Quantum Max Cut on a triangulated polyhedron with 10 vertices, with weights

On 10 qubits, hᵢⱼ = (1 − SWAPᵢⱼ)/2 projects on a singlet. Bound the top eigenvalue λ of Σ w hᵢⱼ over the 24 edges:
w = 3 on 1–2, 4–5, 7–10
w = 2 on 1–3, 1–8, 2–3, 2–8, 3–4, 3–5, 3–6, 4–9, 5–9, 6–8, 6–9, 7–8, 7–9, 8–10, 9–10
w = 1 on 2–6, 3–8, 3–9, 5–6, 6–7, 8–9

Bounds are rounded outwards (lower ones down, upper ones up). Percentages come from the printed bounds, and the share of λ that the matching achieves is rounded down.

Any state's score bounds λ from below. A maximum cut, {1,2,4,6,9,10} | {3,5,7,8}, misses 1–2, 2–6, 3–5, 3–8, 4–9, 6–9, 7–8, 9–10, and scores 30/2 as a product state. Singlets on the matching 1–2, 3–8, 4–5, 6–9, 7–10 leave 1/4 on the other edges, and score 12 + 33/4 = 20.25.

From above, a star of d edges has Σh ≤ (d+1)/2, so the positive parts of 2⟨h⟩ − 1 form a fractional matching. Its dual, yᵢ + yⱼ ≥ w with y = 3/2 on {1,2,4,5,6,7,10} and 1/2 on {3,8,9}, gives λ ≤ (45 + 12)/2 = 28.5.

Squares of Hermitian operators are nonnegative, and expand by h² = h and {hᵢⱼ, hᵢₖ} = (hᵢⱼ + hᵢₖ − hⱼₖ)/2. Images are under the 6 symmetries generated by (3 8)(4 10)(5 7) and (1 4)(2 5)(8 9).
  (5 − 3(h₁,₂ + h₁,₃ + h₁,₈))² = 25 − 12(h₁,₂ + h₁,₃ + h₁,₈) − 4.5(h₂,₃ + h₂,₈ + h₃,₈), weight 8, 3 images
  (6 − 2(h₁,₃ + h₂,₃ + h₃,₄ + h₃,₅ + h₃,₆) − (h₃,₈ + h₃,₉))² ≤ 36 − 10(h₁,₃ + h₂,₃ + h₃,₄ + h₃,₅ + h₃,₆) − 5.5(h₃,₈ + h₃,₉) − 2(h₁,₂ + h₂,₆ + h₄,₅ + h₅,₆) − (h₁,₈ + h₂,₈ + h₄,₉ + h₅,₉ + h₆,₈ + h₆,₉) − 0.5h₈,₉ (non-edges dropped), weight 10, 3 images
  (6 − (h₂,₆ + h₅,₆ + h₆,₇) − 3(h₃,₆ + h₆,₈ + h₆,₉))² ≤ 36 − 5.5(h₂,₆ + h₅,₆ + h₆,₇) − 13.5(h₃,₆ + h₆,₈ + h₆,₉) − 1.5(h₂,₃ + h₂,₈ + h₃,₅ + h₅,₉ + h₇,₈ + h₇,₉) − 4.5(h₃,₈ + h₃,₉ + h₈,₉) (non-edges dropped), weight 3
  (9 − 2(h₂,₆ + h₅,₆ + h₆,₇) − 4(h₃,₆ + h₆,₈ + h₆,₉))² ≤ 81 − 16(h₂,₆ + h₅,₆ + h₆,₇) − 28(h₃,₆ + h₆,₈ + h₆,₉) − 4(h₂,₃ + h₂,₈ + h₃,₅ + h₅,₉ + h₇,₈ + h₇,₉) − 8(h₃,₈ + h₃,₉ + h₈,₉) (non-edges dropped), weight 14
  (3 − 2(h₁,₂ + h₁,₃ + h₂,₃))² = 9 − 6(h₁,₂ + h₁,₃ + h₂,₃), weight 58, 6 images
The weighted sum is ≥ 0, with constant 3×8×25 + 3×10×36 + 3×36 + 14×81 + 6×58×9 = 6054. Dropping non-edges, each coefficient of −h should reach 277w:
  1–2, 4–5, 7–10: 8×12 + 2×10×2 + 2×58×6 = 832
  1–3, 1–8, 3–4, 4–9, 8–10, 9–10: 8×12 + 10×10 + 10×1 + 58×6 = 554
  2–3, 2–8, 3–5, 5–9, 7–8, 7–9: 8×4.5 + 10×10 + 10×1 + 3×1.5 + 14×4 + 58×6 = 554.5
  2–6, 5–6, 6–7: 2×10×2 + 3×5.5 + 14×16 = 280.5
  3–6, 6–8, 6–9: 10×10 + 2×10×1 + 3×13.5 + 14×28 = 552.5, short by 1.5 each
  3–8, 3–9, 8–9: 8×4.5 + 2×10×5.5 + 10×0.5 + 3×4.5 + 14×8 = 276.5, short by 0.5 each
Since h ≤ 1, λ ≤ (6054 + 6)/277 < 21.8773.

Diagonalization certifies 20.63768 ≤ λ ≤ 20.63769. Measured from the lower end, the stars are 38% off and these squares 6.0%. At level k of a hierarchy, a semidefinite program finds the best sum of squares of degree-k polynomials in Paulis or swaps:
  Pauli level 1 (12 moments): λ ≤ 25.5863, 24% off
  swap level 1 (132 moments): λ ≤ 20.9960, 1.7% off
  Pauli level 2 (132 moments, 0.1 s): λ ≤ 20.7741, 0.66% off
  swap level 1 plus products of two edges (648 moments, 2 s): λ ≤ 20.63769, <0.001% off

Uncertified ⟨h⟩ at swap level 1 (in brackets, one of several top eigenstates, symmetrized), for one edge of each symmetry class: 0.65 (0.82) on 1–2, 0.47 (0.37) on 1–3, 0.37 (0.31) on 2–3, 0.38 (0.41) on 2–6, 0.54 (0.49) on 3–6, 0.23 (0.33) on 3–8. The relaxation puts 4.105 on the 10 pairs within {1,2,3,6,8}, where a total spin ≥ 1/2 allows (5 − 1)(5 + 3)/8 = 4. That constraint with its symmetry images gives 20.8540, closing 40% of the gap. Summed before rounding, the relaxation puts 4.013 on 1–2, 1–3, 1–8, 2–3, 2–6, 2–8, 3–6, 3–8, 6–8 (unweighted), whose top eigenvalue is ≈ 4.000. That constraint with its symmetry images gives 20.9848, closing 3% of the gap.

Total spin 5 scores 0. For each lower total spin S, the top eigenvalue, and its bound from swap level 1 with ⟨hS²⟩ = S(S+1)⟨h⟩ imposed:
  S = 4, irrep [9,1], dimension 10 − 1 = 9: x/2 ≈ 7.307, where x³ − 34x² + 375x − 1340 = 0; bound 7.407
  S = 3, irrep [8,2], dimension 45 − 10 = 35: 13.383; bound 13.594
  S = 2, irrep [7,3], dimension 120 − 45 = 75: 17.995; bound 18.090
  S = 1, irrep [6,4], dimension 210 − 120 = 90: 19.939; bound 20.533
  S = 0, irrep [5,5], dimension 252 − 210 = 42: 20.638; bound 20.863
Only S = 0 has a bound reaching λ.

By the printed squares alone, the matching achieves 20.25/21.8773 ≥ 92.5% of λ.